Rabi-coupled bosons on the chain at filling 1

Each site of the infinite chain holds any number of bosons a and b, with n = n_a + n_b. A site has 2 neighbours.
H = −Σ_⟨ij⟩ K_ij + Σ u_i, with K_ij = a_i†a_j + b_i†b_j + h.c. and u = 10n_a(n_a − 1) + 10n_b(n_b − 1) − (3/2)(a†b + b†a).
Bound e, the lowest energy per site at mean density ⟨n⟩ = 1.

Bounds and percentage ranges are rounded outwards (lower ends down, upper ends up). Gaps and other percentages come from the printed numbers.

Anderson's bound writes H as a sum of overlapping cluster Hamiltonians h, each at least its lowest level. Single bonds need no chemical potential here. Each h conserves N = Σ n, so small N can be diagonalized (levels at or near the minimum are rounded down, to certified floors). For the tail of large N, h is bounded by a sum of one-site floors, since ±K_ij ≤ n_i + n_j, and minimizing over the composition, with a†b + b†a ≤ n, gives u ≥ 5n² − (23/2)n.
A bond has h = −K₁₂ + ½(u₁ + u₂). On |b, b⟩, |a, b⟩, |a, a⟩, |b², 0⟩, |ab, 0⟩, |a², 0⟩ (symmetrized) it is [0, −¾√2, 0, −2, 0, 0; −¾√2, 0, −¾√2, 0, −2, 0; 0, −¾√2, 0, 0, 0, −2; −2, 0, 0, 10, −¾√2, 0; 0, −2, 0, −¾√2, 0, −¾√2; 0, 0, −2, 0, −¾√2, 10]. For N = 0…4 the lowest levels are 0, −1.75, −2.7398, −2.615, −1.311. For whole n the floor is 2.5n² − 6.75n ≥ 5n − 13.5 on each end, so h ≥ 5N − 27, which is at least −2 from N = 5 on. So e ≥ −2.7398 ≥ −2.740.

For the star of bonds around a site, let h be 0.64u + 0.43n at the centre, plus the mean of 0.36u + 0.39n − K over its 2 neighbours. For N = 0…7 the lowest levels are 0, −1.045, −1.531, −1.6964, −1.515, −0.948, 0.323, 3.251. For whole n the floor is 3.2n² − 7.93n ≥ 3n − 9.06 on the centre and 0.9n² − 2.375n ≥ 3n − 8.025 on each of 2 tips, so h ≥ 3N − 25.11, which is at least −1.11 from N = 8 on. The stars add up to H with u replaced by u + 0.82n, so e ≥ −0.82 − 1.6964 ≥ −2.517.

Trial states bound e from above. The best Gutzwiller product of one-site states that was found has probabilities P(0), P(1), … ≈ 0.191, 0.620, 0.186, 0.003, <0.001, … with |⟨a⟩| = 0.56 and |⟨b⟩| = 0.56. From its unrounded amplitudes, on-site energy −0.9265 and hopping −1.2545 give e ≤ −2.181. Products of clusters of 2 sites, holding 1/2 of the bonds, give −2.249. Matrix-product states of bond dimension 2, 4, 8 and 12 give −2.310, −2.353, −2.359 and −2.360.

In the table, a cluster's bonds first have equal weights within a class, each with its share of its ends. Then each u, n and bond gets its own weight. The chemical potential is optimized for every entry. Sectors up to the listed N are certified one by one, on symmetric states, which hold the lowest level by Perron–Frobenius. Gaps from the reweighted bounds to −2.360 are relative to T = 1.40, the size of the hopping energy in the matrix-product state.
clusters | sites | N ≤ | states in the largest sector | e ≥ (equal) | e ≥ (reweighted) | gap | seconds
bonds | 2 | 18 | 670 | −2.740 | −2.740 | 27% | 0.2
stars | 3 | 8 | 671 | −2.526 | −2.517 | 11% | 0.4
4 consecutive sites | 4 | 10 | 9752 | −2.471 | −2.448 | 6.3% | 1

Once averaged over the lattice's symmetries, a state has the same ⟨n⟩, ⟨u⟩ and ⟨K⟩ throughout each class, and reweighting exploits that. The optimum of the equally weighted 4 consecutive sites has these uncertified averages:
part | averages | its best share of the class's u or K
α: 2 sites of degree 1 | ⟨n⟩ = 1.00, ⟨u⟩ = −1.040 | 0.17
β: 2 sites of degree 2 | ⟨n⟩ = 1.00, ⟨u⟩ = −0.953 | 0.83
2 bonds α–β | ⟨K⟩ = 1.55 | 0.51
1 bond β–β | ⟨K⟩ = 1.36 | 0.49
After reweighting, ⟨u⟩ = −0.971 on sites and ⟨K⟩ = 1.48 on bonds. Leaving the weights of n, of u or of the bonds unoptimized gives −2.448, −2.463 or −2.466. With all weights free, also making equivalent sites agree on every P(n) up to n = 4 gives −2.444. At the reweighted optimum (−2.448) the 4-site cluster has N = 4, and P(n) ≈ 0.175, 0.651, 0.172, 0.002, <0.001, … on a site of degree 2, against 0.175, 0.652, 0.171, 0.002, <0.001, … in the matrix-product state. Thus −2.444 ≤ e ≤ −2.360, and the Gutzwiller bound is too high by 12% to 19% of T.

With the hopping scaled by s, using reweighted 4 consecutive sites:
s | e ≥ | Gutzwiller e ≤
1/4 | −1.573 | −1.500
1/2 | −1.786 | −1.625
3/4 | −2.094 | −1.881
5/4 | −2.828 | −2.505
3/2 | −3.224 | −2.847
2 | −4.049 | −3.573
As e is concave in s, the true hopping energy at s = 1 is at least (−4.049 + 2.36)/1 = −1.689 and at most (−2.36 + 1.786)/0.5 = −1.148.